How much frustration a ferromagnet on an eight-coordinated trigonal net survives, J = (−1, J₂, −0.5)

Spins 1/2 sit on an infinite eight-coordinated trigonal net. Its 3D cell has six sites (A1 to A6), and A6(1,1,−1) is A6 shifted by (1,1,−1) cells. Each cell's 24 bonds form three symmetry classes:
class 1, J₁ = −1: A1–A6, A1–A6(1,1,−1), A2–A4, A2–A4(1,1,−1), A3–A5, A3–A5(1,1,−1) (making chains)
class 2, J₂ > 0: A1–A2, A1–A2(0,1,1), A1–A3, A1–A3(−1,1,0), A2–A3, A2–A3(−1,0,−1), A4–A5, A4–A5(−1,0,−1), A4–A6, A4–A6(0,−1,−1), A5–A6, A5–A6(1,−1,0) (making sheets)
class 3, J₃ = −0.5: A1–A2(0,1,0), A1–A3(−1,0,0), A2–A3(0,0,−1), A4–A5(−1,0,0), A4–A6(0,0,−1), A5–A6(0,−1,0) (making chains)
H = Σ J Sᵢ·Sⱼ counts each bond once, with ħ = 1. Bound J₂*, the largest J₂ at which the fully polarized state is a ground state.

Bounds are rounded outwards (lower ones down, upper ones up). Gaps and percentages come from the printed bounds.

Let p₁, p₂, p₃ average the singlet projector Π = 1/4 − S·S by class. A cell's energy exceeds the polarized state's by 6p₁ − 12J₂p₂ + 3p₃. Three spins obey aΠ₁₂ + bΠ₂₃ ≥ Π₁₃/(1/a + 1/b) for a, b > 0, like conductances in series. The path A1–A3(−1,0,0)–A5(0,1,−1)–A4(1,1,−1)–A2 spans a class-2 bond. Sharing each ferromagnetic coupling among that path's symmetry copies gives 1/4 to each of its two class-1 bonds and 1/8 to each of its two class-3 bonds. So J₂* ≥ 1/(2 × 4 + 2 × 8) = 1/24.

To test magnons of long wavelength, tilt the spins by small angles proportional to u = 0, −4, 7, −5, 6, 2 on A1, A2, A3, A4, A5, A6, growing by 11, 0 and 11 per cell along the axes. A bond's Π is then proportional to (Δu)², and by class Σ(Δu)² is 4 × 1² + 2 × 2² = 12, 4 × 4² + 4 × 7² + 4 × 11² = 744 and 4 × 4² = 64. So J₂* ≤ (12 + 0.5 × 64)/744 = 11/186 < 0.060.

This optimized state lies below the polarized one for J₂ over its entry, by interval arithmetic.
state | J₂* ≤
24 unentangled spins, repeated by (1,1,−1) (1,−1,1) (1,−1,−1), with p₂ = 0.37 | 0.066
A search for compact bound states of two, three or four magnons found none that beats one magnon.

Spread the coefficients of 6p₁ − 12J₂p₂ + 3p₃ over a cluster to make an operator W, perhaps with added terms whose weights cancel over equivalent places. If W ≥ 0, then summing its symmetry copies shows that no state lies below the polarized one, so J₂* ≥ J₂. Here are five of 23 clusters tried with tuned weights, each the best trade-off of bound and simplicity in its size range, except one, picked as a weaker contrast:
I, a square with two of its 22 neighbours: A1, A2, A4, A6, A3(−1,0,0), A5(−1,0,0)
II, a square with five of its 22 neighbours and one further site: A1, A2, A4, A6, A5, A3, A3(−1,0,0), A1(0,−1,0), A5(−1,0,0), A6(0,−1,0)
III, a class-3 bond with eight of its 14 neighbours and two further sites: A1, A2(0,1,0), A3(0,1,0), A3(−1,1,0), A1(0,1,0), A2(0,1,1), A4(0,1,0), A6(1,1,−1), A6, A4(1,2,−1), A5(0,1,0), A5(0,2,−1)
IV, a class-2 triangle with six of its 18 neighbours and three further sites: A1, A2, A3, A1(0,−1,0), A2(0,0,1), A3(−1,0,0), A4(1,1,−1), A5(1,1,−1), A6(1,1,−1), A4(1,1,0), A5(0,1,−1), A6(1,0,−1)
V, a class-3 bond with eight of its 14 neighbours and four further sites: A1, A2(0,1,0), A3(0,1,0), A3(−1,1,0), A1(0,1,0), A2(0,1,1), A4(0,1,0), A6(1,1,−1), A6, A4(1,2,−1), A5(0,1,0), A5(0,2,−1), A6(0,1,0), A4(1,2,0)
The table has the best J₂ at which a search by Newton's method certified each, to 0.001, with the number of free weights in brackets.
cluster | sites | equal weights | tuned weights | added pair terms | added four-site terms | gap relative to 0.060 | seconds
I | 6 | 0.039 | 0.041 (4) | 0.041 (7) | 0.041 (10) | 32% | 0.1
II | 10 | 0.022 | 0.046 (14) | 0.047 (34) | not run | 22% | 5
III | 12 | 0.019 | 0.047 (7) | 0.048 (19) | not run | 20% | 4
IV | 12 | 0.047 | 0.047 (1) | none free | not run | 22% | 0.5
V | 14 | 0.016 | 0.048 (10) | 0.049 (31) | not run | 18% | 32

At J₂ = 0.048, number the sites of V from 1 to 14 and share out these weights evenly:
Π, class 1, total 6: 0.69 over 1–8, 2–7; 2.95 over 1–9, 2–10; 2.19 over 3–11, 4–12; 0.17 over 5–13, 6–14
Π, class 2, total −0.576: −0.31 over 1–4, 2–3; −0.16 over 1–6, 2–5; 0.03 over 3–5, 4–6; −0.17 over 7–11, 8–12; −0.006 over 7–13, 8–14; 0.04 over 11–13, 12–14
Π, class 3, total 3: 1.03 over 1–2; 0.44 over 3–6, 4–5; 1.53 over 9–11, 10–12
Interval Cholesky factorization proves W ≥ 0.0015 outside the polarized multiplet, where it vanishes, so J₂* ≥ 0.048.

The best lower bound is the table's entry for V with added pair terms, whose certificate isn't printed. So 0.049 ≤ J₂* ≤ 0.060. Cluster V closes 40% of the distance from 1/24 to 0.060. No state tried beats the single magnon's 0.060, but the bounds leave room for one.